Lower bounds from smaller clusters, for charges (+3, −2, +3, −2) of masses (10, 1.5, 1, 1) in a plane

Four point charges move in a continuous plane, with H = Σ pᵢ²/2mᵢ + Σᵢ<ⱼ qᵢqⱼ/rᵢⱼ and ħ = 1. Particles 1 to 4 have charges +3, −2, +3, −2 and masses 10, 1.5, 1, 1. E is the bottom of the spectrum, at zero total momentum. Labels such as 12 name groups of particles. Bound E by splitting H.

Bounds are rounded outwards (lower ones down, upper ones up). Gaps, and percentages of them, come from the printed numbers.

If H is split into pieces, E is at least the sum of their ground energies. An attraction −g/r with kinetic energy νk²/2, where the momentum k is conjugate to the separation, has the ground energy −2g²/ν. An isolated pair has ν = 1/mᵢ + 1/mⱼ:
attracting pairs | g | ν | energy alone
12 | 6 | 23/30 | −93.91
14 | 6 | 1.1 | −65.45
23 | 6 | 5/3 | −43.2
34 | 6 | 2 | −36

Drop the repulsions (13, 24) and divide each particle's kinetic energy equally among its attractions. Rounded down, the pairs get ν₁₂ = 0.3833; ν₁₄ = 0.55; ν₂₃ = 5/6; ν₃₄ = 1, so E ≥ −2[36/0.3833 + 36/0.55 + 36/(5/6) + 36/1] ≥ −477.16. Better, particle 1 gives 0.57 to 12 and 0.43 to 14; 2 gives 0.95 to 12 and 0.05 to 23; 3 gives 0.66 to 23 and 0.34 to 34; 4 gives 0.65 to 14 and 0.35 to 34. Then ν₁₂ = 0.6903; ν₁₄ = 0.693; ν₂₃ = 0.6933; ν₃₄ = 0.69, and E ≥ −2[36/0.6903 + 36/0.693 + 36/0.6933 + 36/0.69] ≥ −416.40.

At zero total momentum p₁ can be eliminated, and any combination Σcₙpₙ with cⱼ − cᵢ = 1 (and c₁ = 0) is conjugate to the separation of i and j. A semidefinite program picks
k₁₂ = p₂ + 0.35p₃ + 0.14p₄, ν₁₂ = 0.674
k₁₄ = 0.09p₂ + 0.28p₃ + p₄, ν₁₄ = 0.865
k₂₃ = −0.27p₂ + 0.73p₃ + 0.13p₄, ν₂₃ = 1.047
k₃₄ = −0.07p₂ − 0.58p₃ + 0.42p₄, ν₃₄ = 1.136
To three decimals, Σνk² is 0.763p₂² + 1.09p₃² + 1.096p₄² + 0.195p₂·p₃ + 0.204p₂·p₄ + 0.196p₃·p₄, and twice the kinetic energy is 0.767p₂² + 1.1p₃² + 1.1p₄² + 0.2p₂·p₃ + 0.2p₂·p₄ + 0.2p₃·p₄. Unrounded, the latter minus the former is positive semidefinite. So E ≥ −2[36/0.674 + 36/0.865 + 36/1.047 + 36/1.136] ≥ −322.22.

A triple can also keep part of a repulsion. Each takes a positive part of the kinetic form, which fixes its three ν (rounded here, with their shares of the isolated values; the rest of each is spent in triples that lack that pair). Its energy is at least inf (hφ)/φ for its Hamiltonian h and any φ > 0 (Barta). Here log φ is a polynomial of 255 terms in compactified distances, and Bernstein expansions verify the infimum. With optimized shares:
124: potential −2.82/r₁₂ − 3.48/r₁₄ + 3.88/r₂₄, with ν₁₂ = 0.3383 (44%), ν₁₄ = 0.5073 (46%), ν₂₄ = 0.3665 (22%). Its pair 14 alone would have −47.74, and the triple is above −48.604.
123: potential −3.18/r₁₂ − 5.88/r₂₃ + 5.4/r₁₃, with ν₁₂ = 0.4193 (55%), ν₂₃ = 1.2700 (76%), ν₁₃ = 0.4089 (37%). Its pair 23 alone would have −54.45, and the triple is above −55.355.
234: potential −0.12/r₂₃ − 0.24/r₃₄ + 0.12/r₂₄, with ν₂₃ = 0.04423 (2.7%), ν₃₄ = 0.07552 (3.8%), ν₂₄ = 0.00621 (0.37%). Its pair 34 alone would have −1.525, and the triple is above −1.754.
134: potential −2.52/r₁₄ − 5.76/r₃₄ + 3.6/r₁₃, with ν₁₄ = 0.5516 (50%), ν₃₄ = 1.6153 (81%), ν₁₃ = 0.3746 (34%). Its pair 34 alone would have −41.08, and the triple is above −41.882.
So E ≥ −48.604 − 55.355 − 1.754 − 41.882 ≥ −147.60.

From above, 200 correlated Gaussians give E ≤ −131.39, in ball arithmetic. Relative to that energy:
pieces | E ≥ | gap | seconds
pairs, equal shares | −477.16 | 263% | –
pairs, tuned shares | −416.40 | 217% | –
pairs, mixed momenta | −322.22 | 145% | 0.03
triples | −147.60 | 12% | 220
Thus −147.60 ≤ E ≤ −131.39, from the row for triples. Triples close 92% of the gap that pairs leave.

The rest is uncertified. The triples' own trial energies add up to −144.99, so up to about 16% of their gap comes from bounding them, and the rest from the splitting. With the repulsions dropped, the best triples would give about −307. In the Gaussian state the repulsion is 50.4 (13) and 32.9 (24), or 44% of the pairs' gap of 190.83. Each triple's mean in that state exceeds its bound. The last column is the loss, relative to |E|, of the best splitting without that triple and its copies.
triple | mean | excess, over all copies | loss without it
124 | −42.921 | 5.683 | 19%
123 | −49.958 | 5.397 | 32%
234 | −1.080 | 0.674 | under 0.5%
134 | −37.435 | 4.447 | 22%

The relaxations' optimal ⟨1/r⟩, beside the Gaussian state's:
pairs | coupling | pairs' optimum | triples' optimum | Gaussians
12 | −6 | 35.6 | 24 | 28.2
13 | +9 | dropped | 6.0 | 5.60
14 | −6 | 27.7 | 15 | 12.0
23 | −6 | 22.9 | 11 | 7.12
24 | +4 | dropped | 6.0 | 8.22
34 | −6 | 21.1 | 12 | 10.3